A ring of 13 squares around 2/5 of a flux quantum

A B C D
E ○ ○ F
G H I J
K L · M

A flux f = 2/5 threads the hole ○, and the lettered unit squares are field-free, with Neumann walls. Bound the lowest eigenvalue λ₁ of the continuum magnetic Laplacian.

Bounds, including those on the difference between two levels, are rounded outwards (lower ones down, upper ones up). Gaps and that difference come from the printed bounds.

For an upper bound, let ψ have constant modulus, and let its phase change only across the strips from the hole to the outside: B, C, E, F and I of length 1; HL of length 2. They add like resistors, to Σ1/length = 11/2, so λ₁ ≤ (4π/5)²/(13×11/2) ≤ 0.0884.

From below, split ψ into its means on the squares and a remainder, which costs at least π². That gives 1/λ₁ ≤ 1/a + 1/π², where a is the lowest level of the squares' graph Laplacian, with the phase 4π/5 on GH and KL. Less 0.0473, that matrix has these Gaussian pivots:

square | neighbours | diagonal | pivot
A | B E | 1.9527 | 1.953
B | A C | 1.9527 | 1.441
C | B D | 1.9527 | 1.259
D | C F | 1.9527 | 1.158
E | A G | 1.9527 | 1.089
F | D J | 1.9527 | 1.035
G | E H K | 2.9527 | 1.986
H | G I L | 2.9527 | 2.449
I | H J | 1.9527 | 1.544
J | F I M | 2.9527 | 1.356
K | G L | 1.9527 | 1.313
L | H K | 1.9527 | 0.181
M | J | 0.9527 | 0.00062

All 13 are positive, so a > 0.0473 and λ₁ ≥ 0.0470. On Crouzeix–Raviart triangles of diameter h:

h | edges | Liu's bound | linear Ritz | gap/Ritz | time
1 | 90 | 0.0523 | 0.0651 | 20% | 20 ms
1/2 | 336 | 0.0554 | 0.0605 | 8.4% | 30 ms
1/4 | 1296 | 0.0567 | 0.0589 | 3.7% | 70 ms
1/8 | 5088 | 0.05736 | 0.05817 | 1.4% | 0.2 s

Given Liu's bound on a higher level, Lehmann–Goerisch with quartic elements encloses two.

f | graph bound | given | λ₁ | λ₂ | strips' bound
1/16 | 0.00120 | λ₃ ≥ 0.391 | 0.001492 to 0.001493 | 0.3070 to 0.3072 | π²/4576 ≤ 0.00216
1/8 | 0.00484 | λ₃ ≥ 0.422 | 0.005955 to 0.005956 | 0.2756 to 0.2757 | π²/1144 ≤ 0.00863
1/4 | 0.0191 | λ₃ ≥ 0.485 | 0.02355 to 0.02356 | 0.2109 to 0.2110 | π²/286 ≤ 0.0346
3/8 | 0.0418 | λ₃ ≥ 0.534 | 0.05140 to 0.05141 | 0.1533 to 0.1534 | 9π²/1144 ≤ 0.0777
2/5 | 0.0470 | λ₃ ≥ 0.541 | 0.05775 to 0.05776 | 0.1433 to 0.1434 | 32π²/3575 ≤ 0.0884
7/16 | 0.0547 | λ₃ ≥ 0.548 | 0.06700 to 0.06701 | 0.1301 to 0.1302 | 49π²/4576 ≤ 0.106
1/2 | 0.0625 | λ₃ ≥ 0.553 | 0.07589 to 0.07590 | 0.1187 to 0.1188 | 2π²/143 ≤ 0.139

At f = 1/2 they avoid crossing by 0.0428 to 0.0430, and the lower quartic state has these probabilities, in percent and uncertified:

 3.3  0.9  0.3  1.8
 6.9    ○    ○  4.9
11.4 12.3 11.1  9.1
13.5 13.6    · 10.9